Weighted cluster bounds for the Hubbard model on the star lattice at n = 1

Spin-½ electrons move on an infinite two-dimensional lattice with sites A, B, C, D, E and F in each cell. Each cell's bonds, with the far end's cell offset in brackets, are of two types:
  α (in triangles): A–B, A–C, B–C, D–E, D–F, E–F
  β (between triangles): A–D, E–B(1,0), F–C(0,1)
Each site has three bonds.

  H = −Σ_bonds t T_ij + Σ_sites U d_i,

with T_ij = Σ_σ (c†_iσ c_jσ + h.c.), n_i = n_i↑ + n_i↓ and d_i = n_i↑ n_i↓. Here t = 1 and U = 4. There is n = 1 electron per site, and e is the ground-state energy per site. How well do clusters of 2 to 8 sites, and stars, bound e from below?

Bounds are rounded outwards (lower ones down, upper ones up), and levels are rounded down unless marked “about”. Unless stated otherwise, gaps and percentages come from the printed numbers.

Single bonds. Sharing each site's terms equally among its bonds writes H as a sum of two-site operators h.
  α, 6 per cell: h = −T_12 + (4/3)(d_1 + d_2). Its covalent and even ionic singlets form [[0, −2], [−2, 4/3]]. With N = 0 to 4 electrons the lowest levels are 0, −1, 2/3 − (2/3)√10 ≥ −1.4416, 1/3 and 8/3.
  β, 3 per cell: the same h as α.
The minima add, so e ≥ [6 × (−1.4416) + 3 × (−1.4416)]/6 = −2.1624.

Stars. Give each site its own terms, with μ = 2, and half of each of its bonds. Its neighbours then enter through a single orbital 2, with hopping ½√(Σt²).
  Σt² = 3 × 1², so h = −√0.75 T_12 + 4 d_1 − 2 n_1, with lowest levels 0, −1 − 0.5√7 ≥ −2.3229, −3, −1 − 0.5√7 ≥ −2.3229 and 0 for N = 0 to 4.
So e ≥ [6 × (−3.0000) + 2 × 6]/6 = −1.0000.

Upper bounds come from trial states. Uncorrelated sites, filled at random so as to minimize just the on-site terms, have energy 0. A Hartree–Fock state (local spins up to 0.35, hardly any net spin) gives e ≤ −0.5827. Separate strips holding 17/18 of the bonds, in matrix-product states of bond dimension 120, give e ≤ −0.6620. A gap is the distance from a lower bound to −0.6620, relative to the energy 0.6620 gained over the uncorrelated sites.

Anderson's clusters. Averaging a ground state over the lattice's symmetries keeps its energy and gives equivalent terms equal means. All sites are equivalent. So if a cluster operator h has the same total coefficient, for each type of term, as one cell of H − μ Σ n_i, then 6e − 6μ = ⟨h⟩, which is at least the lowest level λ of h over all sectors of particle number and Sᶻ. Each bound has its own best μ, and a cluster's means refer to a mixture of the lowest states of h with the right density. The table gives the lower bound on e when each total is shared equally, and when the shares are optimized. Sites are named by position, so B10 is site B of cell (1,0).
row | sites | shape | bonds | largest sector | equal weights | optimized | gap | seconds
(a) | A00 B00 D00 | path | 1α 1β | 9 | −1.5918 | −1.4340 | 117% | 0.1
(b) | A00 B00 C00 D00 | triangle, one dangling site | 3α 1β | 36 | −1.1273 | −0.9068 | 37% | 0.1
(c) | A00 D00 E00 F00 C01 | triangle, two dangling sites | 3α 2β | 100 | −0.9623 | −0.8775 | 33% | 0.1
(d) | A00 B00 C00 D00 E00 F00 | two triangles | 6α 1β | 400 | −1.1137 | −0.8224 | 24% | 0.2
(e) | A00 D00 E00 F00 C01 B10 | triangle, three dangling sites | 3α 3β | 400 | −0.9507 | −0.8541 | 29% | 0.2
(f) | A00 B00 C00 D00 E00 F00 C01 | two triangles, one dangling site | 6α 2β | 1225 | −0.9634 | −0.8065 | 22% | 1
(g) | A00 B00 C00 D00 E00 F00 C01 B10 | two triangles, two dangling sites | 6α 3β | 4900 | −0.9331 | −0.7942 | 20% | 4
With equal weights (d) and (f) each lose to some smaller cluster. Optimized, (b) with 4 sites beats every equal-weight row.

Number the sites as listed, from 1. Row (a) has bonds α 12, β 13. Its optimized weights, at μ = 2, round to
  h = −6 T_12 − 3 T_13 + 17.69 d_1 + 6.6 d_2 − 0.29 d_3 − 8.84 n_1 − 3.3 n_2 + 0.14 n_3.
With 0, 1, 2, … electrons the lowest levels are about 0.00, −13.17, −20.600, −20.604, −20.608, −13.17, 0.00. The proved minimum gives e ≥ [−20.6082 + 2 × 6]/6 = −1.4347. A separate certificate, not shown, has less rounded coefficients, and its own minimum over all particle numbers gives −1.4340.

Row (c) has bonds α 23 24 34, β 12 45. Its optimized weights, at μ = 1.9, round to
  h = −3.32(T_23 + T_34)/2 − 2.68 T_24 − 3(T_12 + T_45)/2 + 3.11(d_1 + d_5)/2 + 19.59(d_2 + d_4)/2 + 1.3 d_3 − 0.27(n_1 + n_5)/2 − 10.03(n_2 + n_4)/2 − 1.1 n_3.
The levels are about 0.00, −8.68, −15.01, −16.02, −16.59, −16.665, −16.24, −14.19, −11.96, −6.61, 1.20. The proved minimum gives e ≥ [−16.6650 + 1.9 × 6]/6 = −0.8775.

Row (d) has bonds α 12 13 23 45 46 56, β 14. Its optimized weights, at μ = 2.2, round to
  h = −5.11(T_12 + T_13 + T_45 + T_46)/4 − 0.89(T_23 + T_56)/2 − 3 T_14 + 21.14(d_1 + d_4)/2 + 2.86(d_2 + d_3 + d_5 + d_6)/4 − 10.5(n_1 + n_4)/2 − 2.7(n_2 + n_3 + n_5 + n_6)/4.
The levels are about 0.00, −8.68, −14.53, −16.31, −17.97, −18.09, −18.138, −18.092, −17.72, −17.24, −16.77, −11.08, −2.40. The proved minimum gives e ≥ [−18.1381 + 2.2 × 6]/6 ≥ −0.8231. A separate certificate with less rounded coefficients gives −0.8224.

Row (g) has bonds α 12 13 23 45 46 56, β 14 58 67. In its certificate, at μ = 2.15, h is the sum over rows of the coefficient times the average of the operators.
operators | equal share | mean at equal shares (uncertified) | optimized coefficient, rounded
T_ij on α bonds, total −6:
  T_12, T_13 | 1/3 | 0.60 | −1.75
  T_23 | 1/6 | 1.50 | −0.26
  T_45, T_46 | 1/3 | 0.68 | −2.98
  T_56 | 1/6 | 0.61 | −1.01
T_ij on β bonds, total −3:
  T_14 | 1/3 | 1.35 | −2.16
  T_58, T_67 | 2/3 | 1.44 | −0.84
d_i, total 24:
  d_1 | 1/8 | 0.15 | 6.55
  d_2, d_3 | 1/4 | 0.09 | 0.84
  d_4 | 1/8 | 0.20 | 8.36
  d_5, d_6 | 1/4 | 0.15 | 7.47
  d_7, d_8 | 1/4 | 0.14 | 0.78
n_i, total −12.9:
  n_1 | 1/8 | 1.00 | −3.21
  n_2, n_3 | 1/4 | 0.91 | −0.87
  n_4 | 1/8 | 1.07 | −4.37
  n_5, n_6 | 1/4 | 1.01 | −4.32
  n_7, n_8 | 1/4 | 1.05 | −0.13
The levels are about 0.00, −6.91, −12.05, −14.89, −16.67, −17.17, −17.42, −17.58, −17.668, −17.641, −17.43, −16.98, −16.47, −15.08, −12.53, −8.20, −1.80. The proved minimum gives e ≥ [−17.6677 + 2.15 × 6]/6 ≥ −0.7947. A separate certificate with less rounded coefficients gives −0.7942. Equal weights let ⟨T_23⟩ exceed ⟨T_12⟩ by 0.90, and the optimum brings both to about 0.74.

Reweighting (g) gains 0.1389, or 51% of its gap at equal weights. By the unrounded bounds of separate runs, reweighting only T_ij gives 36% of that gain, only n_i gives 20% and only d_i gives 12%. Reweighting all but T_ij gives 33%, all but n_i gives 50% and all but d_i gives 39%.

The gap 0.1322 of (g) splits among the terms of H by the difference of their uncertified means:
term | coefficient per site | mean in the bound | in the best trial state | part of the gap
T_ij on α bonds | −1 | 0.742 | 0.684 | 0.058
T_ij on β bonds | −0.5 | 1.194 | 0.903 | 0.146
d_i | 4 | 0.136 | 0.118 | −0.072

Result: −0.7942 ≤ e ≤ −0.6620, a gap of 20%. The lower bound comes from the separate certificate for row (g). The best mean-field energy found, −0.5827, is too high by 0.0793 to 0.2115.